Two-electron density-matrix bounds for 1,3,5-triazine (C₃H₃N₃), (12e, 12o)

The model geometry is planar D3h, with these bond lengths in Å: C1–N1, C1–N3, C2–N1, C2–N2, C3–N2, C3–N3 1.32; C1–H1, C2–H2, C3–H3 1.08. Angle: N3–C1–N1 125°. H is the Coulomb Hamiltonian of 12 electrons in the 12 natural orbitals of a ¹A₁ CASSCF/def2-SVP solution, with 15 inner orbitals (9 a₁, 6 b₂) kept full. This finite model is defined by its integrals in double precision, and its lower bounds say nothing about the continuum.

Orbitals (C2v labels; main atomic weights):
1 (a₁): σ(C–H); H 1s 42%, C 2p 34%
2 (a₁): σ(C1–H1); H1 1s 29%, C1 2p 28%, H2/H3 1s 15%
3 (b₂): σ(C2–H2, C3–H3); H2/H3 1s 44%, C2/C3 2p 41%
4 (b₁): π(C–N); N 2p 51%, C 2p 49%
5 (a₂): π(C2–N1, C3–N3); N1/N3 2p 58%, C2/C3 2p 41%
6 (b₁): π(C–N); N2 2p 39%, C1 2p 27%, N1/N3 2p 19%
7 (a₂): π*(C2–N1, C3–N3); C2/C3 2p 59%, N1/N3 2p 41%
8 (b₁): π*(C–N); C1 2p 39%, N2 2p 27%, C2/C3 2p 20%
9 (b₁): π*(C–N); C 2p 51%, N 2p 49%
10 (a₁): σ*(C–H); H 1s 55%, C 2s 22%
11 (a₁): σ*(C1–H1); H1 1s 36%, H2/H3 1s 18%, C1 2p 17%
12 (b₂): σ*(C2–H2, C3–H3); H2/H3 1s 54%, C2/C3 2p 26%

The determinant Φ with occupations |222222000000⟩ lies at −278.4741 hartree. E is H's lowest singlet eigenvalue, in millihartree (mEh) from there, and −E will be called the correlation energy. How closely does each positivity condition bound E, and what does it forbid?

Energy bounds are rounded outwards (lower ones down, upper ones up). The gaps and percentages that follow come from the printed numbers, and are rounded down where marked ≥.

⟨H⟩ is linear in the one- and two-electron density matrices (the moments), so its minimum under conditions that every state obeys is a lower bound, here certified in interval arithmetic. The minimizing moments are called the optimum. With annihilators a, occupations n = a†a and their total N, ⟨B†B⟩ ≥ 0 for any linear combination B of monomials aa (D), a†a† (Q) or a†a (G). For aaa (T1) or a†aa (T2), the three-electron terms cancel in ⟨B†B + BB†⟩ ≥ 0. The moments are spin-invariant, and obey the sum rules ⟨X(N − 12)⟩ = ⟨XS_z⟩ = 0 for X = 1 or a†a. So the 12 electrons form 21 singlet and 45 triplet pairs, as do the 12 holes. The 1,446 distinct moments fill blocks of these sizes.
operators | A₁ | A₂ | B₁ | B₂
D, Q, spin 0 | 26 | 16 | 20 | 16
D, Q, spin 1 | 14 | 16 | 20 | 16
G, spin 0 | 40 | 32 | 40 | 32
G, spin 1 | 40 | 32 | 40 | 32
T1, spin 1/2 | 148 | 138 | 148 | 138
T1, spin 3/2 | 52 | 58 | 52 | 58
T2, spin 1/2 | 448 | 416 | 448 | 416
T2, spin 3/2 | 200 | 196 | 200 | 196

H couples Φ by V = 110 mEh to a function with occupations |222211110000⟩ that lies Δ = 774 above it, so those two alone reach about Δ/2 − √(V² + Δ²/4) = −15. Full CI (57,008 ¹A₁ functions) gives a state Ψ with the leading weights |222222000000⟩ 0.866, |222211110000⟩ 0.026, |222202200000⟩ 0.019, |222220020000⟩ 0.019, |222112101000⟩ 0.012, |222121011000⟩ 0.012 and occupations 1.981, 1.981, 1.981, 1.959, 1.907, 1.907, 0.093, 0.093, 0.041, 0.018, 0.018, 0.018. Ψ proves E ≤ −139.137 and is numerically exact, so a lower bound's gap to that is its own slack. Among cheaper upper bounds, CISD (193 functions) gives −125.5, CISDT (1,523 functions) gives −127.3 and CISDTQ (7,174 functions) gives −138.54.

In the ladder, Pauli caps each spin orbital at one electron. An eigenvalue is the least value of a condition's mean square over B with coefficients of norm 1, and the last column has those below −10⁻⁵ of the next two conditions, at each optimum.
conditions | E ≥ | gap | gap over −E | seconds | eigenvalues
D | −8290 | 8150.863 | 5858% | 1 | Q −3.2, G −13
D+Pauli | −6717 | 6577.863 | 4728% | 1.5 | Q −1.0, G −10
DQ | −2979 | 2839.863 | 2041% | 1.4 | G −5.0, T1 −0.50
DG | −173.6 | 34.463 | 25% | 1.8 | Q −0.041, T1 −0.043
DQG | −165.1 | 25.963 | 19% | 2.1 | T1 −0.015, T2 −0.026
DQG+T1 | −146.26 | 7.123 | 5.1% | 6.2 | T2 −0.0044
DQG+T2 | −140.043 | 0.906 | 0.65% | 61 | –
DQG+T1+T2 | −140.043 | 0.906 | 0.65% | 56 | –

D alone lets orbital 1 [σ(C–H)] hold 5.85 electrons, and Pauli closes 19% of the D gap.

The D+Pauli optimum violates Q, for example on orbitals 2 [σ(C1–H1)] and 3 [σ(C2–H2, C3–H3)]. For B = a†₂↑a†₃↑, B†B = (1−n₂↑)(1−n₃↑) = 1 − n₂↑ − n₃↑ + n₂↑n₃↑ has the rounded mean 0.000 in Ψ, but −0.961 in that optimum. In all, Q closes 57% of the D+Pauli gap. Imposing this inequality alone gives E ≥ −6634, or 2.2% of the gain from Q. All of Q on these 2 orbitals gives E ≥ −6500, or 5.8% of that gain.

The DQ optimum violates G, for example on orbitals 1 [σ(C–H)] and 9 [π*(C–N)]. For B = a†₁↑a₉↑, B†B = (1−n₁↑)n₉↑ = n₉↑ − n₁↑n₉↑ has the rounded mean 0.000 in Ψ, but −1.553 in that optimum. In all, G closes 99.1% of the DQ gap. Imposing this inequality alone gains next to nothing. All of G on these 2 orbitals gains next to nothing.

The DG optimum violates Q, for example on orbitals 5 [π(C2–N1, C3–N3)], 6 [π(C–N)], 7 [π*(C2–N1, C3–N3)] and 8 [π*(C–N)]. Take B₁ = a†₇↑a†₇↓, B₂ = a†₈↑a†₈↓, B₃ = a†₅↑a†₅↓ and B₄ = a†₆↑a†₆↓.
rounded mean of | Ψ | DG
B₁†B₁ = (1−n₇↑)(1−n₇↓) = 1 − n₇↑ − n₇↓ + n₇↑n₇↓ | 0.931 | 0.934
B₂†B₂ = (1−n₈↑)(1−n₈↓) = 1 − n₈↑ − n₈↓ + n₈↑n₈↓ | 0.931 | 0.934
B₃†B₃ = (1−n₅↑)(1−n₅↓) = 1 − n₅↑ − n₅↓ + n₅↑n₅↓ | 0.024 | 0.027
B₄†B₄ = (1−n₆↑)(1−n₆↓) = 1 − n₆↑ − n₆↓ + n₆↑n₆↓ | 0.024 | 0.027
B₁†B₂ = a₇↓a₇↑a†₈↑a†₈↓ = a†₈↑a†₈↓a₇↓a₇↑ | 0.010 | 0.021
B₁†B₃ = a₇↓a₇↑a†₅↑a†₅↓ = a†₅↑a†₅↓a₇↓a₇↑ | −0.138 | −0.148
B₁†B₄ = a₇↓a₇↑a†₆↑a†₆↓ = a†₆↑a†₆↓a₇↓a₇↑ | −0.030 | −0.061
B₂†B₃ = a₈↓a₈↑a†₅↑a†₅↓ = a†₅↑a†₅↓a₈↓a₈↑ | −0.030 | −0.061
B₂†B₄ = a₈↓a₈↑a†₆↑a†₆↓ = a†₆↑a†₆↓a₈↓a₈↑ | −0.138 | −0.148
B₃†B₄ = a₅↓a₅↑a†₆↑a†₆↓ = a†₆↑a†₆↓a₅↓a₅↑ | 0.009 | −0.003
For B = B₁ + B₂ + 4B₃ + 4B₄, the last column gives ⟨B†B⟩ = 0.934 + 0.934 + 16×0.027 + 16×0.027 + 2×0.021 − 8×0.148 − 8×0.061 − 8×0.061 − 8×0.148 − 32×0.003 = −0.666, against 0.250 in Ψ. In all, Q closes 25% of the DG gap. Imposing this 4×4 block alone gives E ≥ −173.3, or 3.5% of the gain from Q. All of Q on these 4 orbitals gives E ≥ −173.3, or 3.5% of that gain.

The DQG optimum violates T1, for example on orbitals 5 [π(C2–N1, C3–N3)], 6 [π(C–N)], 7 [π*(C2–N1, C3–N3)] and 8, 9 [π*(C–N)]. Take B₁ = a₉↑a₈↑a₇↑ and B₂ = a₉↑a₆↑a₅↑ (braces are anticommutators).
rounded mean of | Ψ | DQG
{B₁†, B₁} = n₇↑n₈↑n₉↑ + (1−n₇↑)(1−n₈↑)(1−n₉↑) = 1 − n₇↑ − n₈↑ − n₉↑ + n₇↑n₈↑ + n₇↑n₉↑ + n₈↑n₉↑ | 0.896 | 0.913
{B₂†, B₂} = n₅↑n₆↑n₉↑ + (1−n₅↑)(1−n₆↑)(1−n₉↑) | 0.013 | −0.001
{B₁†, B₂} = [n₉↑ + (1−n₉↑)]a†₇↑a†₈↑a₆↑a₅↑ = a†₇↑a†₈↑a₆↑a₅↑ | 0.071 | 0.086
The last column's −0.001 for B₂ is already impossible, and the cross term makes it worse. For B = B₁ − 7B₂, ⟨B†B + BB†⟩ = 0.913 − 49×0.001 − 14×0.086 = −0.340, against 0.539 in Ψ. In all, T1 closes 73% of the DQG gap. Imposing this 2×2 block alone gives E ≥ −164.8, or 1.6% of the gain from T1. All of T1 on these 5 orbitals gives E ≥ −163.5, or 8.5% of that gain.

The DQG optimum violates T2, for example on orbitals 4 [π(C–N)], 5 [π(C2–N1, C3–N3)] and 8 [π*(C–N)]. For B = a†₅↓a₈↑a₄↑, {B†, B} = n₄↑(1−n₅↓)n₈↑ + (1−n₄↑)n₅↓(1−n₈↑) = n₅↓ − n₄↑n₅↓ + n₄↑n₈↑ − n₅↓n₈↑ has the mean 0.009 in Ψ, but −0.004 in that optimum. In all, T2 closes 97% of the DQG gap. Imposing this inequality alone gains next to nothing. All of T2 on these 3 orbitals gives E ≥ −164.8, or 1.2% of the gain from T2.

T2 closes 87% of the DQG+T1 gap. Its eigenvalue −0.0044 at that optimum belongs to B = 0.32 a†₅↓a₇↓a₄↑ + 0.32 a†₆↓a₈↓a₄↑ − 0.25 a†₇↓a₉↓a₅↑ − 0.25 a†₈↓a₉↓a₆↑ − 0.23 a†₅↓a₇↑a₄↓ + …

The optima's moments, here and above, are uncertified. In this selection, n with no arrow counts both spins, and S is an orbital's spin.
rounded mean of | Ψ | DQG+T1+T2 | DQG+T1 | DQG | DQ
n₁ | 1.981 | 1.981 | 1.979 | 1.978 | 1.000
n₂, n₃ | 1.981 | 1.981 | 1.978 | 1.978 | 1.000
n₄ | 1.959 | 1.958 | 1.959 | 1.948 | 1.000
n₅, n₆ | 1.907 | 1.905 | 1.901 | 1.895 | 1.000
n₇, n₈ | 0.093 | 0.096 | 0.102 | 0.105 | 1.000
n₉ | 0.041 | 0.042 | 0.041 | 0.054 | 1.000
n₁₀ | 0.018 | 0.019 | 0.020 | 0.021 | 1.000
n₁₁, n₁₂ | 0.018 | 0.018 | 0.019 | 0.022 | 1.000
a†₇↑a†₇↓a₅↓a₅↑ | −0.138 | −0.139 | −0.142 | −0.137 | 0.000
a†₁₁↑a†₁₁↓a₂↓a₂↑ | −0.046 | −0.046 | −0.046 | −0.050 | 0.000
a†₉↑a†₉↓a₄↓a₄↑ | −0.044 | −0.043 | −0.041 | −0.022 | 0.000
S₅·S₈ | −0.020 | −0.020 | −0.021 | −0.023 | 0.000
S₇·S₉ | −0.010 | −0.010 | −0.011 | −0.009 | 0.000

So −140.043 ≤ E ≤ −139.137. CISD provably holds at least 125.5/165.1 ≥ 76.0% of the correlation energy by DQG, and 125.5/140.043 ≥ 89.6% by DQG+T1+T2.